Certifying the spin gap of a C₇H₇ radical with one square in the Hubbard model

The molecule is C₇H₇, with the SMILES [CH2]C(=C)C1=CC=C1. Its seven carbons, numbered in that order, have one π orbital each, and the seven bonds are 1–2–3, 4–5–6–7, 2–4 and 4–7. The Hamiltonian is H = −t Σ hᵢⱼ + U Σ nᵢ↑nᵢ↓, where hᵢⱼ = Σσ (c†ᵢσ cⱼσ + h.c.) hops along a bond. Here t = 1 and U = 2, so energies are in units of t.

For seven π electrons in this finite lattice model, E(S) is the lowest energy with total spin S. Which spin lies lowest, and by how much?

Bounds are rounded outwards (lower ones down, upper ones up, after a tiny safety margin that can shift even round values). Gaps and percentages come from the rounded numbers.

The Hückel levels are ±2.236, ±1.414 and 0 (three times), so seven free electrons leave an open shell, with three in the three orbitals at 0. That level is spanned by |1⟩ − |3⟩, |1⟩ − |4⟩ + |6⟩ and |5⟩ − |7⟩. Atoms 1, 3, 4 and 6 form one sublattice, against three in the other, so Lieb's theorem gives S = 1/2, but not the size of the gap.

S | multiplets | free electrons | E(S) ≤ (numerical eigenvector)
1/2 | 784 | −7.30 | −5.055
3/2 | 392 | −7.30 | −4.947
5/2 | 48 | −4.47 | −3.042
7/2 | 1 | 0.00 | 0.001

The trial states suggest Δ = E(3/2) − E(1/2) ≈ 0.108, but a positive lower bound on Δ needs a lower bound on E(3/2) above −5.055. We minimize ⟨H⟩ over moments for which ⟨A†B⟩ is a positive semidefinite matrix, and verify the dual solution in interval arithmetic. The sector enters as ⟨A†Z⟩ = 0 for Z = Σnᵢ − 7 and the total Sᶻ − S and S⁺, which annihilate a multiplet's top state. Moments are averaged over particle–hole conjugation and the four permutations of the atoms that preserve H. Rung 0 draws A and B from 1, cᵢσ, nᵢ, nᵢ↑nᵢ↓, cᵢ↑cᵢ↓ and the spins Sᵢ, and each later rung adds a family, all together with adjoints, spin-rotated images and i ↔ j.

rung | added | moments | seconds | E(1/2) ≥ | E(3/2) ≥ | Δ ≥ | Δ ≤
0 | – | 104 and 104 | 0.2 | −7.301 | −7.301 | −2.246 | 2.354
1 | nᵢ↓cᵢ↑ on the 7 atoms | 138 and 138 | 0.2 | −5.540 | −5.083 | −0.028 | 0.593
2 | Sᶻᵢcⱼ↑ + S⁻ᵢcⱼ↓ on the 7 bonds | 241 and 241 | 0.4 | −5.174 | −4.998 | 0.057 | 0.227
3 | Sᶻᵢcₖ↑ + S⁻ᵢcₖ↓ on the 7 pairs i, k two bonds apart | 392 and 392 | 0.8 | −5.107 | −4.979 | 0.076 | 0.160
4 | c†ⱼ↓cᵢ↑cᵢ↓ on the 7 bonds | 565 and 565 | 1.5 | −5.104 | −4.977 | 0.078 | 0.157
5 | nᵢcⱼ↑ on the 7 bonds | 755 and 755 | 3.0 | −5.093 | −4.959 | 0.096 | 0.146
6 | c†c and cc on all 21 pairs (the D, Q and G conditions) | 946 and 946 | 5.1 | −5.071 | −4.954 | 0.101 | 0.124
7 | the spin-½ parts of c†cc, one factor per atom, on the 9 connected triples | 1573 and 1573 | 24 | −5.064 | −4.950 | 0.105 | 0.117

Rung 2 is the first to prove Δ > 0, and the last bracket is 11% as wide as the expected gap. For the other spins, rung 0 without the condition on S⁺ gives E(S) ≥ −4.473 for all S ≥ 5/2. So the ground state is a doublet, and these bounds put every other spin at least 0.105 higher. Here the sectors are small enough for verified Cholesky factorizations of H − E. With the numerical eigenvectors they give −5.0556 ≤ E(1/2) ≤ −5.0555 and −4.9479 ≤ E(3/2) ≤ −4.9478, so 0.1076 ≤ Δ ≤ 0.1078. The differences of each rung's two lower bounds, 0.457, 0.176, 0.128, 0.127, 0.134, 0.117 and 0.114 from rung 1 on, are only estimates. At rung 7, a rotation-invariant mixture with only ⟨S²⟩ ≥ 15/4 has 698 moments and gives E(3/2) ≥ −4.975, a loss of 0.025. Keeping Sᶻ = 3/2 but dropping the condition on S⁺ gives −4.950, with no loss at these digits.

Some uncertified moments at rung 7, beside the symmetry-averaged trial states', are:

moment | S = 1/2, optimum | S = 1/2, trial | S = 3/2, optimum | S = 3/2, trial
⟨Sᶻ₁⟩ | 0.268 | 0.268 | 0.340 | 0.340
⟨Sᶻ₂⟩ | −0.064 | −0.063 | −0.083 | −0.084
⟨Sᶻ₄⟩ | 0.106 | 0.107 | 0.211 | 0.212
⟨Sᶻ₅⟩ | −0.092 | −0.092 | 0.252 | 0.252
⟨Sᶻ₆⟩ | 0.108 | 0.104 | 0.187 | 0.188
⟨h₁₂⟩ | 1.151 | 1.155 | 1.136 | 1.138
⟨h₂₄⟩ | 0.862 | 0.857 | 0.899 | 0.898
⟨h₄₅⟩ | 0.853 | 0.852 | 0.836 | 0.836
⟨h₅₆⟩ | 0.985 | 0.986 | 1.026 | 1.027
electrons per orbital at −2.236 | 1.950 | 1.951 | 1.957 | 1.957
electrons per orbital at −1.414 | 1.916 | 1.916 | 1.925 | 1.926
electrons per orbital at 0.000 | 1.000 | 1.000 | 1.000 | 1.000
electrons per orbital at 1.414 | 0.084 | 0.084 | 0.075 | 0.074
electrons per orbital at 2.236 | 0.050 | 0.049 | 0.043 | 0.043

For other values of U the first rungs give these lower bounds on Δ.

U | E(1/2) ≤ | E(3/2) ≤ | difference | rung 1 | rung 2 | rung 3 | rung 4 | rung 5 | rung 6 | rung 7
1 | −6.060 | −6.026 | 0.034 | −0.001 | 0.018 | 0.025 | 0.026 | 0.031 | 0.033 | 0.033
4 | −3.636 | −3.392 | 0.244 | −0.079 | 0.132 | 0.166 | 0.172 | 0.203 | 0.215 | 0.233
8 | −2.196 | −1.912 | 0.284 | −0.087 | 0.161 | 0.215 | 0.219 | 0.235 | 0.244 | 0.264
16 | −1.177 | −0.987 | 0.190 | −0.044 | 0.105 | 0.159 | 0.160 | 0.165 | 0.169 | 0.177